Which solvable potential comes closest to a well behind a barrier in five dimensions?

In the continuum in five dimensions, H = −∇² + V(r) (ħ = 1, mass ½), with V(r) = 12(r² − 2)e^(−r²/2). With n radial nodes, bound the level (n = 0, ℓ = 0) by pointwise comparison with solvable potentials. Errors, in brackets, are relative to the binding energy.

Bounds are rounded outwards (lower ones down, upper ones up). Errors and the gap come from the printed numbers.

Let U be V plus the centrifugal term. If U − W ≥ c everywhere, min–max puts each level above c plus W's level, and U − W ≤ c puts it below. Each c is proved in interval arithmetic, for rounded parameters. Only some of the forms tried are listed. On each side the last is the best, leaving aside any that barely improves on a simpler one. Errors are measured from the middle of the node count's interval.

For n = 0, ℓ = 0, U = 12(r² − 2)e^(−r²/2) + 2/r², and a validated node count gives −3.1837 < E < −3.1836.
- The Morse form, W = α²b²(e^(−2α(r − s)) − 2e^(−α(r − s))), has the level −α²(b − n − ½)² if b > n + ½, on the whole line, which only lowers it. With α = 2.8, s = 0.55 and b = 1.22: W = 11.669056[e^(−5.6(r − 0.55)) − 2e^(−2.8(r − 0.55))] and U − W ≥ −0.023, tightest at r ≈ 0.30, 0.83 and ∞. Adding −(2.8·0.72)² ≈ −4.064 gives E ≥ −4.09 (28%).
- The Kratzer form, W = s(s − 1)/r² − b/r, has the level −b²/(2n + 2s)². With s = 3.85 and b = 38.4: W = 10.9725/r² − 38.4/r and U − W ≤ 22.673, tightest at r ≈ 0.57 and 1.4. Adding −(38.4/7.7)² ≈ −24.870 gives E ≤ −2.19 (31%).
- The Pöschl–Teller form, W = α²s(s − 1)/sinh²(αr) − α²b(b + 1) sech²(αr), has the level −α²(b − s − 2n)² if b > s + 2n. With α = 0.87, s = 2.02 and b = 6.33: W = 1.55951676/sinh²(0.87r) − 35.11932741 sech²(0.87r) and U − W ≤ 10.958, tightest at r ≈ 0.48 and 1.0. Adding −(0.87·4.31)² ≈ −14.0603 gives E ≤ −3.102 (2.6%).
The gap is 31%. This is how far the two best curves lie from U:
r | 0.32 | 0.53 | 0.8 | 1.1 | 1.5
probability inside r | 2% | 15% | 51% | 83% | 97%
Morse, below | 0.05 | 0.85 | 0.01 | 0.97 | 3.46
Pöschl–Teller, above | 0.14 | 0.005 | 0.03 | 0.01 | 0.67